Cutting a C₁₄H₁₄ non-Kekulé diradical with one hexagon into fragments: lower bounds in the extended Hubbard model

The molecule is C₁₄H₁₄, with the SMILES [CH2]C(=C)C1=C([CH2])C(=C)C(=C)C(C=C)=C1. Its 14 carbons, numbered in that order, have one π orbital each, and the 14 bonds are 1–2–3, 4–5–6, 7–8, 9–10, 11–12–13, 2–4, 4–14, 5–7, 7–9, 9–11 and 11–14. The Hamiltonian is H = −t Σ hᵢⱼ + U Σ nᵢ↑nᵢ↓ + V Σ (nᵢ − 1)(nⱼ − 1), where hᵢⱼ = Σσ (c†ᵢσ cⱼσ + h.c.) hops along a bond. Here t = 1, U = 6 and V = 1.5 on the bonds, so energies are in units of t.

We bound E₀, the lowest energy of this finite lattice model with 14 π electrons, using interacting pieces of at most six atoms.

Bounds are rounded outwards (lower ones down, upper ones up, after a tiny safety margin that can shift even round values). Gaps and percentages come from the printed numbers.

From above, the best determinant found, with Sᶻ = 1, gives −5.715 and a matrix-product state of bond dimension 200 gives E₀ ≤ −6.956, with a hopping energy of −11.9. For a lower bound, put xᵢ = nᵢ − 1 and qᵢ = xᵢ²/2. Since Σxᵢ = 0, the on-site terms equal 6Σqᵢ. If H is cut into pieces, E₀ is at least the sum of their lowest eigenvalues, each taken over all electron numbers N and spins S (Anderson's bound).

Start with the bonds. Each term is shared equally among those of the 14 pieces that contain it. Like pieces share a row.

piece | how many | N, S | energy ≥
−h₁₂ + 6q₁ + 2q₂ + (3/2)x₁x₂ | 5 | 2, 0 | −1.1085
−h₂₄ + 2(q₂ + q₄) + (3/2)x₂x₄ | 5 | 2, 0 | −1.7656
−h₄,₁₄ + 2q₄ + 3q₁₄ + (3/2)x₄x₁₄ | 3 | 2, 0 | −1.5616
−h₁₂,₁₃ + 3q₁₂ + 6q₁₃ + (3/2)x₁₂x₁₃ | 1 | 2, 0 | −1.0001

So E₀ ≥ −5×1.1085 − 5×1.7656 − 3×1.5616 − 1.0001 = −20.0554. The pieces' ground states disagree: ⟨q₂⟩ is 0.117 in {1, 2} but 0.219 in {2, 4} (the symmetry-averaged trial state has 0.104). Moving a little of a term to the piece where it contributes the higher energy raises the sum.

The next table tunes the shares, then adds a free-electron piece that spans the whole graph (its minimum is −Σ|one-electron levels|), and then lets overlapping pieces trade terms Sᵢ·Sⱼ, xᵢxⱼ and longer hops that cancel in the sum. A piece that lies inside a larger one is dropped. A linking piece is a bond that those rings miss, with its neighbours if that makes at most six.

pieces | how many | atoms in each | equal | tuned | free piece | trades | gap/hopping energy | seconds
bonds | 14 | 2 | −20.06 | −19.41 | −13.89 | −13.89 | 58% | 2.7
stars (an atom and its neighbours) | 8 | 3–4 | −10.04 | −7.89 | −7.89 | −7.89 | 7.8% | 4.8
connected triples | 20 | 3 | −12.29 | −10.40 | −10.32 | −10.29 | 28% | 8.9
hexagons with linking pieces | 6 | 4–6 | −9.64 | −7.70 | −7.70 | −7.63 | 5.7% | 23
connected sets of four | 32 | 4 | −12.10 | −7.89 | −7.89 | −7.83 | 7.3% | 43
bonds with all their neighbours | 8 | 5–6 | −9.86 | −7.57 | −7.57 | −7.46 | 4.2% | 43

For the bonds with all their neighbours, the three steps remove 79%, 0% and 4% of the equal shares' gap.

Here is a whole certificate on the bonds with all their neighbours, with the shares from the column “tuned” rounded. A piece's slack is its mean in the trial state less its bound.

piece | copies | N, S | energy ≥ | slack
−(h₁₂ + h₂₃) − 0.85h₂₄ − 0.15h₄₅ − 0.25h₄,₁₄ + 6(q₁ + q₃) + 5.9q₂ + 2.55q₄ + 0.05q₅ + 0.1q₁₄ + 1.5(x₁x₂ + x₂x₃) + x₂x₄ + 0.5x₄x₅ + 0.3x₄x₁₄ | 1 | 5, 1/2 or 7, 1/2 | −1.683 | 0.086
−0.1h₂₄ − 0.45(h₄₅ + h₅₆) − 0.15h₄,₁₄ − 0.2h₅₇ + 0.05q₂ + 1.8q₄ + 2.5q₅ + 2.9q₆ − 0.05q₇ + 0.1q₁₄ + 0.3x₂x₄ + 0.45x₄x₅ + 0.35x₄x₁₄ + 0.6x₅x₆ + 0.2x₅x₇ | 1 | 6, 0 | −0.732 | 0.084
−0.05(h₂₄ + h₄₅) − 0.35h₄,₁₄ − 0.25h₁₁,₁₄ + 0.05q₂ + 1.3q₄ + 0.1q₅ + 0.2q₁₁ + 2.6q₁₄ + 0.2x₂x₄ + 0.25(x₄x₅ + x₁₁x₁₄) + 0.5x₄x₁₄ | 1 | 5, 1/2 | −0.398 | 0.092
−0.35h₄₅ − 0.55(h₅₆ + h₅₇) − 0.5h₇₈ − 0.25h₇₉ + 0.1q₄ + 3.45q₅ + 3.1q₆ + 3.05q₇ + 3q₈ − 0.1q₉ + 0.3(x₄x₅ + x₇x₉) + 0.9x₅x₆ + x₅x₇ + 0.75x₇x₈ | 1 | 5, 1/2 or 7, 1/2 | −1.184 | 0.064
−0.25h₄,₁₄ − 0.1(h₉,₁₁ + h₁₁,₁₂) − 0.4h₁₁,₁₄ + 0.25q₄ + 0.05q₉ + 1.45q₁₁ + 0.1q₁₂ + 2.85q₁₄ + 0.35x₄x₁₄ + 0.25x₉x₁₁ + 0.3x₁₁x₁₂ + 0.4x₁₁x₁₄ | 1 | 5, 1/2 | −0.485 | 0.100
−0.25h₅₇ − 0.5h₇₈ − 0.55(h₇₉ + h₉,₁₀) − 0.35h₉,₁₁ − 0.1q₅ + 3.05q₇ + 3q₈ + 3.5q₉ + 3.1q₁₀ + 0.1q₁₁ + 0.3(x₅x₇ + x₉x₁₁) + 0.75x₇x₈ + x₇x₉ + 0.9x₉x₁₀ | 1 | 5, 1/2 or 7, 1/2 | −1.178 | 0.063
−0.2h₇₉ − 0.45h₉,₁₀ − 0.35h₉,₁₁ − 0.1h₁₁,₁₂ − 0.15h₁₁,₁₄ − 0.05q₇ + 2.5q₉ + 2.9q₁₀ + 1.75q₁₁ + 0.1(q₁₂ + q₁₄) + 0.2x₇x₉ + 0.6x₉x₁₀ + 0.45x₉x₁₁ + 0.4x₁₁x₁₂ + 0.35x₁₁x₁₄ | 1 | 4, 0 or 8, 0 | −0.663 | 0.075
−0.2(h₉,₁₁ + h₁₁,₁₄) − 0.8h₁₁,₁₂ − h₁₂,₁₃ + 0.05q₉ + 2.5q₁₁ + 5.8q₁₂ + 6q₁₃ + 0.25q₁₄ + 0.5(x₉x₁₁ + x₁₁x₁₄) + 0.8x₁₁x₁₂ + 1.5x₁₂x₁₃ | 1 | 4, 0 or 6, 0 | −1.283 | 0.085

So E₀ ≥ −1.683 − 0.732 − 0.398 − 1.184 − 0.485 − 1.178 − 0.663 − 1.283 = −7.606. The slacks add up to 0.649, which is this certificate's gap up to rounding, and 15% of that lies in the piece on {4, 9, 11, 12, 14}. The best entry in the table of all the cuts gives −7.46 ≤ E₀ ≤ −6.956.